Three protons and four neutrons in the 0g9/2 shell with a schematic force: bounds on the lowest I = 1/2, T = 1/2 level

Three protons and four neutrons occupy one j = 9/2 orbit, a finite basis of 20 states. In MeV,
H = −3 n₀ + n₁ − 2 n₂ + 3 n₃ − n₄ + n₅ + n₆ + 3 n₈ + 2 n₉,
where n_J counts the pairs of angular momentum J = 0, …, 9 (isospin 1 for even J, 0 for odd). Bound E, the lowest of the 15 levels with total spin I = 1/2 and isospin T = 1/2.

Bounds are rounded outwards (lower ones down, upper ones up), and the certificate's collected terms down. Gaps and percentages come from the printed numbers.

⟨H⟩ depends only on the mean n_J ≥ 0, so minimizing it under any conditions that every state obeys bounds E from below. There are 7·6/2 = 21 pairs, so E ≥ 21·(−3) = −63. Written as a sum over pairs, T² fixes Y = n₀ + n₂ + n₄ + n₆ + n₈ at T(T + 1)/2 + 3·7·5/8 = 27/2. Likewise I² fixes X = 2 n₁ + 6 n₂ + 12 n₃ + 20 n₄ + 30 n₅ + 42 n₆ + 56 n₇ + 72 n₈ + 90 n₉ at I(I + 1) + 7·5·j(j + 1) = 3/4 + 3465/4 = 867. These sum rules give −9.50, at n₀ = 65/6, n₈ = 8/3 and n₉ = 15/2.

The square of the rank-k multipole operator (k = 2, …, 9) can't be negative. Recoupled into pairs, it is G_k = 7 + 2 Σ R_k(J) n_J ≥ 0, with R_k(J) = −10(−1)^J{9/2 9/2 J; 9/2 9/2 k} (a 6j symbol). The isovector one (k ≥ 1) is G′_k = 21 + 2 (Σ_(J even) − 3 Σ_(J odd)) R_k(J) n_J ≥ 0. The SO(5) quasi-spin Casimir gives n₀ = [(7 − v)(19 − v)/4 + t(t + 1) − 3/4]/10 at seniority v and reduced isospin t. State counting allows (v, t) = (3, 1/2), (5, 3/2), (5, 1/2) and (7, 1/2), with n₀ = 8/5, 1, 7/10 and 0, so n₀ ≤ 8/5.

Of these 18 inequalities the minimum violates ten. Each step imposes the violated one that raises the bound most. Only the closest runners-up are named, and bounds come from the unrounded minima.
1. G′₁ = 21 − (198 n₀ − 570 n₁ + 174 n₂ − 450 n₃ + 118 n₄ − 234 n₅ + 30 n₆ + 78 n₇ − 90 n₈ + 486 n₉)/99 is −35.1 there. Imposing G′₁ ≥ 0 gives E ≥ −4.19, at n₀ ≈ 7.82, n₇ ≈ 6.38, n₈ ≈ 5.68 and n₉ ≈ 1.12. In its place, G₉ (which was −15) would give −4.79, n₀ ≤ 8/5 would give −4.99 and G₅ (which was −15) would give −6.38.
2. G′₅ = 21 − (858 n₀ − 1014 n₁ − 247 n₂ + 1161 n₃ − 17 n₄ − 1017 n₅ + 104 n₆ + 1128 n₇ + 204 n₈ + 108 n₉)/429 is −14.4 there. Imposing G′₅ ≥ 0 gives E ≥ −1.25, at n₀ ≈ 2.43, n₂ ≈ 5.88, n₇ ≈ 6.38, n₈ ≈ 5.19 and n₉ ≈ 1.12. In its place, n₀ ≤ 8/5 would give −1.32, G₉ (which was −8.6) would give −1.78 and G₃ (which was −17) would give −1.96.
3. Imposing n₀ ≤ 8/5 gives E ≥ −1.22, at n₀ = 8/5, n₂ ≈ 1.21, n₄ ≈ 7.08, n₇ ≈ 6.38, n₈ ≈ 3.61 and n₉ ≈ 1.12. In its place, G₉ (which was −4.3) would give −1.23.
Now all 18 hold. For a certificate, subtract the conditions with rounded multipliers, collect terms, and give all 21 pairs the lowest coefficient:
H ≥ H − 0.2076 G′₁ − 0.1935 G′₅ − 0.02842 (8/5 − n₀) − 1.104 (Y − 27/2) − 0.07045 (X − 867)
≥ 67.5155 − 3.2734 n₀ − 0.7936 n₁ − 3.2733 n₂ + 1.7346 n₃ − 3.2733 n₄ − 2.0630 n₅ − 2.9531 n₆ − 3.2729 n₇ − 3.2732 n₈ − 3.2727 n₉
≥ 67.5155 − 21·3.2734 ≥ −1.23. The unrounded certificate, which isn't printed, proves the stronger −1.22.
Leaving out one group at a time, the linear program falls to −4.51 without the G′_k and to −1.23 without seniority, and can spare the even-rank G_k or the odd-rank G_k.

Trial states in this sector bound E from above. One of greatest G₂, with n_J ≈ 0.71, 0.73, 3.09, 1.77, 3.04, 0.82, 2.60, 1.10, 4.06, 3.08, gives E ≤ 16.45. The best I = 1/2, T = 1/2 vector in 1,519 determinants (0.4 s), with n_J ≈ 0.64, 0.43, 2.42, 0.62, 3.50, 1.23, 3.67, 3.60, 3.27, 1.62, gives E ≤ 10.02. The best vector's excess of 11.25 MeV over −1.23 comes from the certificate's terms (multiplier times value in the unrounded state), led by 5.008·0.624 for n₃ (28%), 0.2076·10.6 for G′₁ (20%), 0.1935·11.2 for G′₅ (19%), 1.2104·1.23 for n₅ (13%) and 0.3203·3.67 for n₆ (10%).

For O of the form a†a†a† (T1) or a†a†a (T2), the three-body terms of O†O + OO† ≥ 0 cancel, which leaves 49 matrix conditions on the n_J, of size ≤ 10. Step 3 violates 23, above all T2 at rank 9/2 and isospin 1/2. That one implies −59 n₀ + 183 n₁ − 34 n₂ + 94 n₃ − 14 n₄ + 64 n₅ + 10 n₆ − 3 n₇ + 37 n₈ − 43 n₉ ≥ 0, where step 3 has −168, and this cut alone gives 1.12. With all 49, a minimum (uncertified) has n_J ≈ 1.28, 0.14, 1.25, 0.03, 5.14, 1.44, 1.86, 5.34, 3.97, 0.55.
conditions | E ≥ | gap | time
sum rules | −9.50 | 156% | <1 ms
linear program | −1.22 | 90% | 3 ms
+ T1 | −0.93 | 87% | 40 ms
+ T2 | 5.09 | 39% | 0.1 s
Gaps to the upper bound are shares of the 12.53 MeV of binding below 22.55, the mean energy of all T = 1/2 states. So 5.09 ≤ E ≤ 10.02 MeV, with the lower bound from the T2 row, whose own certificate isn't printed.

Nearby spins have these numbers of levels, two lower bounds and upper bound.
I | levels | linear program | + T1, T2 | E ≤
1/2 | 15 | −1.22 | 5.09 | 10.02
3/2 | 32 | −1.02 | 4.83 | 8.25
5/2 | 45 | −0.66 | 4.70 | 9.25
7/2 | 55 | −0.17 | 4.95 | 9.90
9/2 | 65 | 0.46 | 5.47 | 9.22
11/2 | 69 | 1.23 | 6.17 | 10.47
13/2 | 71 | 2.15 | 7.02 | 11.48
15/2 | 71 | 3.21 | 8.02 | 12.39
The lowest T = 1/2 level lies at or below 8.25. Run on all 23 possible spins, listed or not, the linear program leaves I ≤ 21/2 for it, the least bound among the rest being 9.04 at I = 23/2. Adding T1 and T2 leaves I ≤ 15/2, the least bound among the rest being 9.04 at I = 23/2, where only the linear program was run.